Two strictly correlated electrons in a nanocrystal of 15 cubes

In continuous space, the density ρ is constant on unit cubes, listed with their lowest corners: A (1,1,0) 0.1, B (2,1,0) 0.1, C (1,2,0) 0.1, D (2,2,0) 0.1, E (2,0,1) 0.1, F (0,1,1) 0.2, G (1,1,1) 0.3, H (2,1,1) 0.2, J (0,2,1) 0.1, K (1,2,1) 0.2, L (0,0,2) 0.1, M (0,1,2) 0.1, P (2,1,2) 0.1, Q (1,2,2) 0.1, R (1,2,3) 0.1. Pairs at distance d repel with w = 1/d. V is the least mean repulsion of any plan, a joint distribution of the 2 positions with density ρ.

Bounds on V are rounded outwards (lower ones down, upper ones up). Gaps come from the printed numbers.

With ∫rρ = (3.1, 3.5, 3.2) and ∫r²ρ = 19.60, the mean d² of a pair is at most 2(19.60 − 32.1/2) = 7.10, which would need a fixed centre of mass. As w is falling and convex in d², V ≥ 0.375.

A plan on cell centres becomes a continuous one, with the same distances, when all particles slide together across their cells. This one gives V ≤ 0.479:
probability | cells | d² | repulsion, rounded
0.1 | AQ | 5 | 0.447
0.1 | BM | 8 | 0.354
0.1 | CG | 2 | 0.707
0.1 | DG | 3 | 0.577
0.1 | EK | 5 | 0.447
0.1 | FH | 4 | 0.500
0.1 | FP | 5 | 0.447
0.1 | GR | 5 | 0.447
0.1 | HJ | 5 | 0.447
0.1 | KL | 6 | 0.408

For a lower bound, take any plan and round each coordinate up or down at random, independently and without bias, to a mesh of spacing h. That adds a variance of h²/6 on average, so if w″ ≤ κ the repulsion rises by at most κh²/6 for each pair and axis, or κh²/2 in all. Lowering 1/d to (3c² − d²)/(2c³) for d < c makes κ = 2/c³. Whatever the plan, each cell's weight goes equally to its corners, giving node occupations m. So for any potential u on the nodes, the rounded plan costs at least the mesh bound, Σmu + min(repulsion − Σu), minimized over all their configurations. For h = 1 and c = 2.6, with an optimal u rounded:
y = 1, z = 0, x = 1, 2, 3: m = 0.0125, 0.025, 0.0125; u = 0.097, 0.112, 0.042
y = 2, z = 0, x = 1, 2, 3: m = 0.025, 0.05, 0.025; u = 0.112, 0.127, 0.062
y = 3, z = 0, x = 1, 2, 3: m = 0.0125, 0.025, 0.0125; u = 0.055, 0.075, 0.031
y = 0, z = 1, x = 2, 3: m = 0.0125, 0.0125; u = 0.093, 0.042
y = 1, z = 1, x = 0, 1, 2, 3: m = 0.025, 0.075, 0.1, 0.05; u = 0.097, 0.183, 0.197, 0.114
y = 2, z = 1, x = 0, 1, 2, 3: m = 0.0375, 0.125, 0.1375, 0.05; u = 0.112, 0.211, 0.228, 0.129
y = 3, z = 1, x = 0, 1, 2, 3: m = 0.0125, 0.05, 0.05, 0.0125; u = 0.055, 0.128, 0.148, 0.075
y = 0, z = 2, x = 0, 1, 2, 3: m = 0.0125, 0.0125, 0.0125, 0.0125; u = 0.045, 0.093, 0.107, 0.062
y = 1, z = 2, x = 0, 1, 2, 3: m = 0.05, 0.0875, 0.0875, 0.05; u = 0.112, 0.197, 0.218, 0.129
y = 2, z = 2, x = 0, 1, 2, 3: m = 0.05, 0.125, 0.1125, 0.0375; u = 0.127, 0.231, 0.248, 0.144
y = 3, z = 2, x = 0, 1, 2: m = 0.0125, 0.05, 0.0375; u = 0.075, 0.148, 0.163
y = 0, z = 3, x = 0, 1: m = 0.0125, 0.0125; u = 0, 0.045
y = 1, z = 3, x = 0, 1, 2, 3: m = 0.025, 0.025, 0.0125, 0.0125; u = 0.045, 0.114, 0.129, 0.062
y = 2, z = 3, x = 0, 1, 2, 3: m = 0.0125, 0.0375, 0.0375, 0.0125; u = 0.065, 0.129, 0.144, 0.082
y = 3, z = 3, x = 1, 2: m = 0.025, 0.025; u = 0.075, 0.09
y = 2, z = 4, x = 1, 2: m = 0.0125, 0.0125; u = 0.028, 0.045
y = 3, z = 4, x = 1, 2: m = 0.0125, 0.0125; u = 0.009, 0.02
Rounded down, Σmu is 0.3048 and the minimum is 0.0602, with particles at (2, 1, 0) and (2, 2, 3).

Finer meshes, with upper bounds from sliding plans across cells of side h (the best of which stands for V in gap/V), give
h | nodes | c | mesh bound | κh²/2, rounded up | V ≥ | V ≤ | gap/V | time
1 | 54 | 2.6 | 0.365 | 0.057 | 0.308 | 0.479 | 41% | 0.03 s
1/2 | 251 | 2.4 | 0.394 | 0.019 | 0.375 | 0.426 | 12% | 0.1 s
1/3 | 682 | 2.4 | 0.3994 | 0.0081 | 0.3913 | 0.4176 | 6.3% | 0.7 s
1/4 | 1437 | 2.3 | 0.4039 | 0.0052 | 0.3987 | 0.4148 | 3.9% | 3 s

Averages over the finest plan (uncertified):
one electron in | its partner's position | distance
A, around (1.5, 1.5, 0.5) | (1.6, 2.2, 2.7) | 2.5
B, around (2.5, 1.5, 0.5) | (0.9, 1.9, 2.1) | 2.4
C, around (1.5, 2.5, 0.5) | (1.6, 1.2, 2.3) | 2.4
D, around (2.5, 2.5, 0.5) | (1.0, 1.3, 1.8) | 2.4
E, around (2.5, 0.5, 1.5) | (1.3, 2.5, 1.5) | 2.4
F, around (0.5, 1.5, 1.5) | (2.6, 1.9, 1.5) | 2.4
G, around (1.5, 1.5, 1.5) | (1.6, 2.3, 1.9) | 2.4
H, around (2.5, 1.5, 1.5) | (0.4, 1.9, 1.6) | 2.4
J, around (0.5, 2.5, 1.5) | (2.3, 1.2, 1.5) | 2.3
K, around (1.5, 2.5, 1.5) | (1.6, 0.6, 1.7) | 2.4
L, around (0.5, 0.5, 2.5) | (1.7, 2.3, 1.3) | 2.6
M, around (0.5, 1.5, 2.5) | (2.2, 1.9, 0.8) | 2.6
P, around (2.5, 1.5, 2.5) | (1.1, 1.9, 0.9) | 2.4
Q, around (1.5, 2.5, 2.5) | (1.6, 1.3, 0.6) | 2.4
R, around (1.5, 2.5, 3.5) | (1.5, 1.6, 1.1) | 2.6